A sum of squares for the ionic Hubbard model on a triangle with a tail

The operator cᵢσ removes an electron of spin σ, with nᵢσ = c†ᵢσcᵢσ and nᵢ = nᵢ↑ + nᵢ↓. Summing over both spins, over all sites and over the bonds 1–2, 1–3, 2–3, 3–4, H = −Σ t(c†ᵢσcⱼσ + h.c.) + Σ U nᵢ↑nᵢ↓ + Σ ε nᵢ. There are N particles. Enclose the lowest eigenvalue E₀ for
  (a) t = 3; U = 2; ε = −2 on site 3 and 0 elsewhere; N = 2
  (b) t = 3 on 1–2, 3–4 and 1 elsewhere; U = 4; ε = 3 on site 3 and 0 elsewhere; N = 2

Bounds are rounded outwards (lower ones down, upper ones up). Unless stated otherwise, percentages come from the rounded numbers as printed.

(a) The aim is to write the energy as a constant plus squares A†A, whose means cannot be negative. H is unchanged by complex conjugation, ↑ ↔ ↓ and the site permutation (1 2). Average the ground state over the group that these generate, and write ≃ between operators that then have equal means. Then H ≃ −4n₃↑ − 12c†₁↑c₂↑ − 24c†₁↑c₃↑ − 12c†₃↑c₄↑ + 4n₁↑n₁↓ + 2n₃↑n₃↓ + 2n₄↑n₄↓. Take
  A₁ = c†₃↑ − n₃↓c†₃↑
    A₁†A₁ = 1 − n₃↑ − n₃↓ + n₃↑n₃↓ ≃ 1 − 2n₃↑ + n₃↑n₃↓
  A₂ = 9n₄↓ − 4c†₄↓c₃↓ (a G condition, as squares of one-body operators are called)
    A₂†A₂ = 16n₃↓ + 81n₄↓ − 16n₃↓n₄↓ − (36c†₃↓c₄↓ + h.c.) ≃ 16n₃↑ + 81n₄↑ − 72c†₃↑c₄↑ − 16n₃↑n₄↑
  A₃ = 3n₃↑ − 4c†₃↑c₂↑ (a G condition)
    A₃†A₃ = 16n₂↑ + 9n₃↑ − 16n₂↑n₃↑ − (12c†₂↑c₃↑ + h.c.) ≃ 16n₁↑ + 9n₃↑ − 24c†₁↑c₃↑ − 16n₁↑n₃↑
  A₄ = n₂↓ − c†₂↓c₁↓ (a G condition)
    A₄†A₄ = n₁↓ + n₂↓ − n₁↓n₂↓ − (c†₁↓c₂↓ + h.c.) ≃ 2n₁↑ − 2c†₁↑c₂↑ − n₁↑n₂↑
  (Σn − 2) ≃ −2 + 4n₁↑ + 2n₃↑ + 2n₄↑, whose mean is 0
Let W = 5A₁†A₁ + A₂†A₂ + 6A₃†A₃ + 36A₄†A₄ − 42(Σn − 2), and compare it with the energy term by term:
operator | coefficient in W | in 6H
c†₁↑c₂↑ | 36·(−2) = −72 | −72
c†₁↑c₃↑ | 6·(−24) = −144 | −144
c†₃↑c₄↑ | −72 | −72
n₁↑n₁↓ | 0 | 24
n₃↑n₃↓ | 5 | 12
n₄↑n₄↓ | 0 | 12
n₃↑ | 5·(−2) + 16 + 6·9 − 42·2 = −24 | −24
n₄↑ | 81 − 42·2 = −3 | 0
n₃↑n₄↑ | −16 | 0
n₁↑ | 6·16 + 36·2 − 42·4 = 0 | 0
n₁↑n₃↑ | 6·(−16) = −96 | 0
n₁↑n₂↑ | 36·(−1) = −36 | 0
1 | 5 − 42·(−2) = 89 | 0
So 6H ≃ W − 89 + 3n₄↑ + 24n₁↑n₁↓ + 36n₁↑n₂↑ + 96n₁↑n₃↑ + 7n₃↑n₃↓ + 16n₃↑n₄↑ + 12n₄↑n₄↓. As ⟨W⟩ ≥ 0 and products of n's have means in [0, 1] and the other terms in [−½, ½], E₀ ≥ −89/6 ≥ −14.8334.

For an upper bound, fill the orbital (3, 3, 4, 2) with both spins. Then γᵢⱼ = ⟨c†ᵢcⱼ⟩ for one spin is the sum of vᵢvⱼ/|v|² over the orbitals v, so γ₁₁ = γ₂₂ = γ₁₂ = 9/38, γ₃₃ = 8/19, γ₄₄ = 2/19, γ₁₃ = γ₂₃ = 6/19, γ₃₄ = 4/19. By Wick's theorem, ⟨nᵢnⱼ⟩ = γᵢᵢγⱼⱼ − γᵢⱼ², without the last term for opposite spins, so ⟨n₁↑n₁↓⟩ = ⟨n₂↑n₂↓⟩ = 81/1444, ⟨n₃↑n₃↓⟩ = 64/361, ⟨n₄↑n₄↓⟩ = 4/361. This gives −12·(9/38) − 24·(6/19) − 12·(4/19) = −246/19 from the hopping, 4·(81/1444) + 2·(64/361) + 2·(4/361) = 217/361 from the interaction and −4·(8/19) = −32/19 from the site terms. So ⟨H⟩ = −5065/361 ≤ −14.0304.

Hence −14.8334 ≤ E₀ ≤ −14.0304, a gap of 6.2% of the energy that the trial state gains by hopping (12.947). Numerically (uncertified) E₀ ≈ −14.1022, so the lower bound has 91% of the slack. Of the unrounded lower bound's slack in the ground state, in shares rounded to add up, the squares in turn hold 33%, under 1%, 5%, 1%, and the leftover terms 61%.

(b) Average as before. Then H ≃ 6n₃↑ − 12c†₁↑c₂↑ − 8c†₁↑c₃↑ − 12c†₃↑c₄↑ + 8n₁↑n₁↓ + 4n₃↑n₃↓ + 4n₄↑n₄↓. Take
  A₁ = 5n₁↓ − 6c†₁↓c₃↓ (a G condition)
    A₁†A₁ = 25n₁↓ + 36n₃↓ − 36n₁↓n₃↓ − (30c†₁↓c₃↓ + h.c.) ≃ 25n₁↑ + 36n₃↑ − 60c†₁↑c₃↑ − 36n₁↑n₃↑
  A₂ = 9n₄↓ − 10c†₄↓c₃↓ (a G condition)
    A₂†A₂ = 100n₃↓ + 81n₄↓ − 100n₃↓n₄↓ − (90c†₃↓c₄↓ + h.c.) ≃ 100n₃↑ + 81n₄↑ − 180c†₃↑c₄↑ − 100n₃↑n₄↑
  A₃ = 3n₁↑ − 3n₂↑ − 3c†₁↑c₂↑ + 4c†₂↑c₁↑ − 3n₂↑n₂↓
    A₃†A₃ = 25n₁↑ + 18n₂↑ − 43n₁↑n₂↑ + 27n₂↑n₂↓ − 18n₁↑n₂↑n₂↓ − (21c†₁↑c₂↑ + 12n₂↓c†₁↑c₂↑ + h.c.) ≃ 43n₁↑ − 42c†₁↑c₂↑ + 27n₁↑n₁↓ − 43n₁↑n₂↑ − 24n₁↑c†₁↓c₂↓ − 18n₁↑n₁↓n₂↑
  A₄ = c†₁↑c†₁↓ + c†₁↑c†₂↓ − c†₁↓c†₂↑ + c†₂↑c†₂↓ (a Q condition, as squares of pairs c†c† are called)
    A₄†A₄ = 4 − 2n₁↑ − 2n₁↓ − 2n₂↑ − 2n₂↓ + n₁↑n₁↓ + n₁↑n₂↓ + n₁↓n₂↑ + n₂↑n₂↓ − (2c†₁↑c₂↑ + 2c†₁↓c₂↓ − n₁↑c†₁↓c₂↓ − n₁↓c†₁↑c₂↑ − n₂↑c†₁↓c₂↓ − n₂↓c†₁↑c₂↑ − c†₁↑c†₁↓c₂↓c₂↑ + c†₁↑c†₂↓c₂↑c₁↓ + h.c.) ≃ 4 − 8n₁↑ − 8c†₁↑c₂↑ + 2n₁↑n₁↓ + 2n₁↑n₂↓ + 8n₁↑c†₁↓c₂↓ + 2c†₁↑c†₁↓c₂↓c₂↑ − 2c†₁↑c†₂↓c₂↑c₁↓
  A₅ = c†₁↑c₁↓ − c†₁↑c₂↓ − c†₂↑c₁↓ + c†₂↑c₂↓ (a G condition)
    A₅†A₅ = 2n₁↓ + 2n₂↓ − n₁↑n₁↓ − n₁↑n₂↓ − n₁↓n₂↑ − n₂↑n₂↓ − (2c†₁↓c₂↓ − n₁↑c†₁↓c₂↓ − n₁↓c†₁↑c₂↑ − n₂↑c†₁↓c₂↓ − n₂↓c†₁↑c₂↑ + c†₁↑c†₁↓c₂↓c₂↑ − c†₁↑c†₂↓c₂↑c₁↓ + h.c.) ≃ 4n₁↑ − 4c†₁↑c₂↑ − 2n₁↑n₁↓ − 2n₁↑n₂↓ + 8n₁↑c†₁↓c₂↓ − 2c†₁↑c†₁↓c₂↓c₂↑ + 2c†₁↑c†₂↓c₂↑c₁↓
  (Σn − 2) ≃ −2 + 4n₁↑ + 2n₃↑ + 2n₄↑, whose mean is 0
Let W = 4A₁†A₁ + 2A₂†A₂ + 6A₃†A₃ + 9A₄†A₄ + 9A₅†A₅ − 81(Σn − 2):
operator | in W | in 30H
c†₁↑c₂↑ | 6·(−42) + 9·(−8) + 9·(−4) = −360 | −360
c†₁↑c₃↑ | 4·(−60) = −240 | −240
c†₃↑c₄↑ | 2·(−180) = −360 | −360
n₁↑n₁↓ | 6·27 + 9·2 + 9·(−2) = 162 | 240
n₃↑n₃↓ | 0 | 120
n₄↑n₄↓ | 0 | 120
n₃↑ | 4·36 + 2·100 − 81·2 = 182 | 180
n₁↑ | 4·25 + 6·43 + 9·(−8) + 9·4 − 81·4 = −2 | 0
n₁↑n₃↑ | 4·(−36) = −144 | 0
n₄↑ | 2·81 − 81·2 = 0 | 0
n₃↑n₄↑ | 2·(−100) = −200 | 0
n₁↑n₂↑ | 6·(−43) = −258 | 0
n₁↑n₁↓n₂↑ | 6·(−18) = −108 | 0
n₁↑c†₁↓c₂↓ | 6·(−24) + 9·8 + 9·8 = 0 | 0
c†₁↑c†₁↓c₂↓c₂↑ | 9·2 + 9·(−2) = 0 | 0
n₁↑n₂↓ | 9·2 + 9·(−2) = 0 | 0
c†₁↑c†₂↓c₂↑c₁↓ | 9·(−2) + 9·2 = 0 | 0
1 | 9·4 − 81·(−2) = 198 | 0
So 30H ≃ W − 198 + 2n₁↑ − 2n₃↑ + 78n₁↑n₁↓ + 258n₁↑n₂↑ + 144n₁↑n₃↑ + 120n₃↑n₃↓ + 200n₃↑n₄↑ + 120n₄↑n₄↓ + 108n₁↑n₁↓n₂↑. Thus E₀ ≥ (−198 − 2)/30 = −20/3 ≥ −6.6667.

For an upper bound, take the state (unnormalized; a ket lists its sites' occupations 0, ↑, ↓ or 2, and its own creation operators stand in the order of those sites, ↑ before ↓):
  4|2000⟩ + 5|↑↓00⟩ + 4|↑0↓0⟩ + 4|↑00↓⟩ − 5|↓↑00⟩ − 4|↓0↑0⟩ − 4|↓00↑⟩ + 4|0200⟩ + 4|0↑↓0⟩ + 4|0↑0↓⟩ − 4|0↓↑0⟩ − 4|0↓0↑⟩ on sites 1, 2, 3 and 4, with ⟨c†₁↑c₂↑⟩ = ⟨c†₁↓c₂↓⟩ = 12/35, ⟨c†₁↑c₃↑⟩ = ⟨c†₁↓c₃↓⟩ = ⟨c†₂↑c₃↑⟩ = ⟨c†₂↓c₃↓⟩ = 6/35, ⟨c†₃↑c₄↑⟩ = ⟨c†₃↓c₄↓⟩ = ⟨n₃↑⟩ = ⟨n₃↓⟩ = 16/105, ⟨n₁↑n₁↓⟩ = ⟨n₂↑n₂↓⟩ = 8/105, ⟨n₃↑n₃↓⟩ = ⟨n₄↑n₄↓⟩ = 0
This gives −12·(12/35) − 8·(6/35) − 12·(16/105) = −256/35 from the hopping, 8·(8/105) = 64/105 from the interaction and 6·(16/105) = 32/35 from the site terms. So ⟨H⟩ = −608/105 ≤ −5.7904.

Hence −6.6667 ≤ E₀ ≤ −5.7904, a gap of 12% of the energy that the trial state gains by hopping (7.314). Numerically E₀ ≈ −6.0733, so the lower bound has 68% of the slack. The squares hold 22%, 4%, 10%, 12%, 0%, and the leftover terms 52%.